An electron in a disc with a magnetic field: hypervirial bounds

In effective atomic units, H = ½(−i∇ + A)² acts in the 2D continuum region r < 2, with ψ = 0 at r = 2. The vector potential A_φ = r describes a uniform field B = 2. States go as e^(imφ). Use moments of the density to locate E, the lowest level with m = 0, and its force on the wall at r = R = 2, meaning −∂E/∂R at fixed potential. Levels are counted within that sector.

Bounds, including intermediate ones, are rounded outwards (lower ones down, upper ones up), and the e at which the search starts is rounded down. Gaps come from the printed numbers.

Here ½(m/r + A_φ)² = ½r². With r = 2x and e = 8E, u = √r × (radial function) obeys −u″ + Qu = eu, where Q = −(1/4)/x² + 16x². Let ∫u² dx = 1 and w = u′(1)². For g(0) = 0, the commutator with g∂ + ∂g gives ⟨Dg⟩ = g(1)w, where Dg = ½g‴ + 2(e − Q)g′ − Q′g. So
  g = x: w = 2e − 64⟨x²⟩
  g = x²: w = 4e⟨x⟩ + ½⟨1/x⟩ − 96⟨x³⟩
  g = x³: w = 6e⟨x²⟩ + 4 − 128⟨x⁴⟩
  g = x⁴: w = 8e⟨x³⟩ + (27/2)⟨x⟩ − 160⟨x⁵⟩
  g = x⁵: w = 10e⟨x⁴⟩ + 32⟨x²⟩ − 192⟨x⁶⟩
  g = x⁶: w = 12e⟨x⁵⟩ + (125/2)⟨x³⟩ − 224⟨x⁷⟩
  g = x⁷: w = 14e⟨x⁶⟩ + 108⟨x⁴⟩ − 256⟨x⁸⟩
If Dg > 0 inside and g(1) ≤ 0, the two sides have opposite signs, so no level has that e. Dg is linear in e, so checking two energies excludes all between. The windows below are placed knowing the levels, from local-energy bounds.

Since ½r² ≥ 0, and the lowest level without it is at least 0.7228, E ≥ 0.7228. The search therefore starts at e = 5.

g = −6x + 23x³ − 19x⁴ − 8x⁵ + 10x⁶ has g(1) = 0 and
  x·Dg = e(−12x + 138x³ − 152x⁴ − 80x⁵ + 120x⁶) + 92x − (513/2)x² + 128x³ + 625x⁴ − 2944x⁵ + 3040x⁶ + 1536x⁷ − 2240x⁸.
At e = 5 that is 32x − (513/2)x² + 818x³ − 135x⁴ − 3344x⁵ + 3640x⁶ + 1536x⁷ − 2240x⁸, which stays above 1.4x on 0 < x < 1, coming closest near x = 0.56.
At e = 6 that is 20x − (513/2)x² + 956x³ − 287x⁴ − 3424x⁵ + 3760x⁶ + 1536x⁷ − 2240x⁸, which stays above 0.28x on 0 < x < 1, coming closest near x = 0.18.
This excludes 5 ≤ e ≤ 6.

g = −10x + 35x³ − 4x⁴ − 76x⁵ + 75x⁶ − 20x⁷ has g(1) = 0 and
  x·Dg = e(−20x + 210x³ − 32x⁴ − 760x⁵ + 900x⁶ − 280x⁷) + 140x − 54x² − 1792x³ + (9375/2)x⁴ − 6640x⁵ + 640x⁶ + 14592x⁷ − 16800x⁸ + 5120x⁹.
At e = 6 that is 20x − 54x² − 532x³ + (8991/2)x⁴ − 11200x⁵ + 6040x⁶ + 12912x⁷ − 16800x⁸ + 5120x⁹, which stays above 0.78x on 0 < x < 1, coming closest near x = 0.53.
At e = 6.5 that is 10x − 54x² − 427x³ + (8959/2)x⁴ − 11580x⁵ + 6490x⁶ + 12772x⁷ − 16800x⁸ + 5120x⁹, which stays above 1.9x on 0 < x < 1, coming closest near x = 0.18.
This excludes 6 ≤ e ≤ 6.5.

g = −2x + x² + 34x³ − 85x⁴ + 73x⁵ − 21x⁶ has g(1) = 0 and
  x·Dg = e(−4x + 4x² + 204x³ − 680x⁴ + 730x⁵ − 252x⁶) + 1/2 + 136x − (2295/2)x² + 2464x³ − (2817/2)x⁴ − 4352x⁵ + 13600x⁶ − 14016x⁷ + 4704x⁸.
At e = 16 that is 1/2 + 72x − (2167/2)x² + 5728x³ − (24577/2)x⁴ + 7328x⁵ + 9568x⁶ − 14016x⁷ + 4704x⁸, which stays above 0.48 on 0 < x < 1, coming closest near x = 0.19.
At e = 21 that is 1/2 + 52x − (2127/2)x² + 6748x³ − (31377/2)x⁴ + 10978x⁵ + 8308x⁶ − 14016x⁷ + 4704x⁸, which stays above 0.06 on 0 < x < 1, coming closest near x = 0.14.
This excludes 16 ≤ e ≤ 21.

Local-energy bounds show that the lowest level is the only one between e = 6.5 and 16, with the next Δ ≈ 26.5 higher. For each degree of g, linear programs extend chains of excluded windows inwards from those two values until the steps become small, each aimed part of the way to the known level and checked exactly. On what is left, any g with g(1) = 1 puts w between the extremes of Dg.
degree | new windows | e ≥ | e ≤ | gap/Δ | w ≥ | w ≤ | seconds
4 | 0 | 6.5 | 16.0 | 0.36 | 0 | 17 | 0.04
6 | 5 | 6.5 | 12.2 | 0.22 | 0.5 | 9.8 | 0.1
8 | 15 | 7.9 | 9.9 | 0.075 | 5.0 | 7.3 | 0.3
10 | 29 | 8.63 | 9.36 | 0.028 | 5.89 | 6.66 | 0.6
12 | 16 | 8.74 | 9.24 | 0.019 | 6.01 | 6.52 | 0.5
14 | 2 | 8.75 | 9.23 | 0.018 | 6.02 | 6.51 | 0.2
16 | 2 | 8.76 | 9.22 | 0.017 | 6.03 | 6.50 | 0.3
The best of these give 1.095 ≤ E ≤ 1.153, and the force w/(2R³) = w/16 lies between 0.376 and 0.407.

The eigenfunction has e ≈ 8.978, ⟨x⟩ ≈ 0.3845 and ⟨x²⟩ ≈ 0.1828 (uncertified), so the first relation reads w ≈ 17.956 − 11.699 ≈ 6.26.